Staging in an intercalation compound, with V₁, V₂, V₃, V₄ and μ

Each gallery of an infinite layered host is empty or full, n = 0 or 1. The energy is the sum over i of w = V₁nᵢ₋₁nᵢ + V₂nᵢ₋₂nᵢ + V₃nᵢ₋₃nᵢ + V₄nᵢ₋₄nᵢ − μnᵢ. Bound the least energy per gallery, E₀, over all sequences, for (V₁, V₂, V₃, V₄, μ) = (4, 3, 5, 1, 25), (−7, 1, 5, 8, 1) and (2, 2, −2, 1, 3).

A sequence is a walk v → v′ on 16 states, the last four symbols, and w(x) is the cost of appending x. For any function u, u(v′) − u(v) telescopes, so E₀ ≥ min [w + u(v′) − u(v)] over all steps. Any cycle's mean cost is an upper bound, and the best u reaches the minimum mean cycle.

For (4, 3, 5, 1, 25), no step is cheaper than appending 1 to 0000, so E₀ ≥ −25.

v | w(0) | w(1)
0000 | 0 | −25
0001 | 0 | −21
0010 | 0 | −22
0011 | 0 | −18
0100 | 0 | −20
0101 | 0 | −16
0110 | 0 | −17
0111 | 0 | −13
1000 | 0 | −24
1001 | 0 | −20
1010 | 0 | −21
1011 | 0 | −17
1100 | 0 | −19
1101 | 0 | −15
1110 | 0 | −16
1111 | 0 | −12

Write the state as abde. A linear program finds the best polynomial u of each degree.
Karp's algorithm finds the cycle (01111), which gives E₀ ≤ −61/5. Gaps are relative to the full range of the energy per gallery, from the minimum to the maximum mean cycle, 61/5.
Degree 1, 4 coefficients: u = (a + 11b + 17d + 25e)/2 gives E₀ ≥ −25/2, a gap of 2.5%.
Degree 2, 10 coefficients: u = (7a + 33b + 48d + 67e − ab − ad − ae − 2bd − 2be − 3de)/5 gives E₀ ≥ −61/5. Then no excess Δ = w + u(v′) − u(v) + 61/5 is negative:

v | u | Δ(0) | Δ(1)
0000 | 0 | 61/5 | 3/5
0001 | 67/5 | 42/5 | 1/5
0010 | 48/5 | 46/5 | 1/5
0011 | 112/5 | 28/5 | 0
0100 | 33/5 | 7 | 1/5
0101 | 98/5 | 17/5 | 0
0110 | 79/5 | 21/5 | 0
0111 | 141/5 | 4/5 | 0
1000 | 7/5 | 54/5 | 1/5
1001 | 73/5 | 36/5 | 0
1010 | 54/5 | 8 | 0
1011 | 117/5 | 23/5 | 0
1100 | 39/5 | 29/5 | 0
1101 | 103/5 | 12/5 | 0
1110 | 84/5 | 16/5 | 0
1111 | 29 | 0 | 1/5

Δ vanishes along 1111 → 1110 → 1101 → 1011 → 0111 → 1111, which repeats (01111), with spacings 2, 1, 1 and 1, so E₀ = (3V₁ + 3V₂ + 3V₃ + 3V₄ − 4μ)/5 = −61/5. No other cycle ties. A cheapest fault, …(01111) 1 (01111)…, pays 1/5 on 1111 → 1111. Now vary μ alone. As E₀ is concave, certificates at the crossings and limits (not shown) prove the whole table.

a ground state | E₀ | range
(0) | 0 | μ ≤ 0
(00001) | −μ/5 | 0 ≤ μ ≤ 5
(00011) | (5 − 2μ)/5 | 5 ≤ μ ≤ 10
(01) | (4 − μ)/2 | 10 ≤ μ ≤ 16
(00111) | (18 − 3μ)/5 | 16 ≤ μ ≤ 21
(01111) | (39 − 4μ)/5 | 21 ≤ μ ≤ 26
(1) | 13 − μ | μ ≥ 26

For (−7, 1, 5, 8, 1), no step is cheaper than appending 1 to 0001, so E₀ ≥ −7 − 1 = −8.

v | w(0) | w(1)
0000 | 0 | −1
0001 | 0 | −8
0010 | 0 | 0
0011 | 0 | −7
0100 | 0 | 4
0101 | 0 | −3
0110 | 0 | 5
0111 | 0 | −2
1000 | 0 | 7
1001 | 0 | 0
1010 | 0 | 8
1011 | 0 | 1
1100 | 0 | 12
1101 | 0 | 5
1110 | 0 | 13
1111 | 0 | 6

Karp's algorithm finds the cycle (0000111), which gives E₀ ≤ −16/7. Gaps are relative to the full range, 58/7.
Degree 1, 4 coefficients: u = 3b + 4d gives E₀ ≥ −4, a gap of 21%.
Degree 2, 10 coefficients: u = (16a + 32b + 15d − 9e − 16ab + bd + 25de)/7 gives E₀ ≥ −16/7. Then no excess Δ = w + u(v′) − u(v) + 16/7 is negative:

v | u | Δ(0) | Δ(1)
0000 | 0 | 16/7 | 0
0001 | −9/7 | 40/7 | 0
0010 | 15/7 | 33/7 | 24/7
0011 | 31/7 | 33/7 | 0
0100 | 32/7 | 0 | 19/7
0101 | 23/7 | 24/7 | 19/7
0110 | 48/7 | 0 | 26/7
0111 | 64/7 | 0 | 2/7
1000 | 16/7 | 0 | 40/7
1001 | 1 | 24/7 | 40/7
1010 | 31/7 | 17/7 | 64/7
1011 | 47/7 | 17/7 | 40/7
1100 | 32/7 | 0 | 75/7
1101 | 23/7 | 24/7 | 75/7
1110 | 48/7 | 0 | 82/7
1111 | 64/7 | 0 | 58/7

Δ vanishes along 0111 → 1110 → 1100 → 1000 → 0000 → 0001 → 0011 → 0111, which repeats (0000111), with spacings 5, 1 and 1, so E₀ = (2V₁ + V₂ − 3μ)/7 = −16/7. No other cycle ties. A cheapest fault, …(0000111) 10000111 (0000111)…, pays 2/7 on 0111 → 1111. Now vary μ alone.

a ground state | E₀ | range
(0) | 0 | μ ≤ −13/3
(0000111) | (−13 − 3μ)/7 | −13/3 ≤ μ ≤ 3/2
(00001111) | (−7 − 2μ)/4 | 3/2 ≤ μ ≤ 25/2
(0001111) | (−6 − 4μ)/7 | 25/2 ≤ μ ≤ 55/3
(1) | 7 − μ | μ ≥ 55/3

For (2, 2, −2, 1, 3), no step is cheaper than appending 1 to 0100, so E₀ ≥ −2 − 3 = −5.

v | w(0) | w(1)
0000 | 0 | −3
0001 | 0 | −1
0010 | 0 | −1
0011 | 0 | 1
0100 | 0 | −5
0101 | 0 | −3
0110 | 0 | −3
0111 | 0 | −1
1000 | 0 | −2
1001 | 0 | 0
1010 | 0 | 0
1011 | 0 | 2
1100 | 0 | −4
1101 | 0 | −2
1110 | 0 | −2
1111 | 0 | 0

Karp's algorithm finds the cycle (001), which gives E₀ ≤ −5/3. Gaps are relative to the full range, 5/3.
Degree 1, 4 coefficients: u = (a + 4e)/2 gives E₀ ≥ −5/2, a gap of 50%.
Degree 2, 10 coefficients: u = (4e + 4ab + ae + 5bd − a − 6b − d)/3 gives E₀ ≥ −5/3. Then no excess Δ = w + u(v′) − u(v) + 5/3 is negative:

v | u | Δ(0) | Δ(1)
0000 | 0 | 5/3 | 0
0001 | 4/3 | 0 | 1/3
0010 | −1/3 | 0 | 1/3
0011 | 1 | 0 | 7/3
0100 | −2 | 10/3 | 0
0101 | −2/3 | 5/3 | 1/3
0110 | −2/3 | 4/3 | 0
0111 | 2/3 | 4/3 | 2
1000 | −1/3 | 2 | 4/3
1001 | 4/3 | 0 | 4/3
1010 | −2/3 | 1/3 | 5/3
1011 | 1 | 0 | 10/3
1100 | −1 | 7/3 | 0
1101 | 2/3 | 1/3 | 0
1110 | 1/3 | 1/3 | 0
1111 | 2 | 0 | 5/3

Δ vanishes along 1001 → 0010 → 0100 → 1001, which repeats (001), which is stage 3, so E₀ = (V₃ − μ)/3 = −5/3. The only other such cycle, (011), shares no state with it, so there is no residual entropy. Now vary μ alone.

a ground state | E₀ | range
(0) | 0 | μ ≤ −2
(001) | (−2 − μ)/3 | −2 ≤ μ ≤ 3
(011) | (1 − 2μ)/3 | 3 ≤ μ ≤ 8
(1) | 3 − μ | μ ≥ 8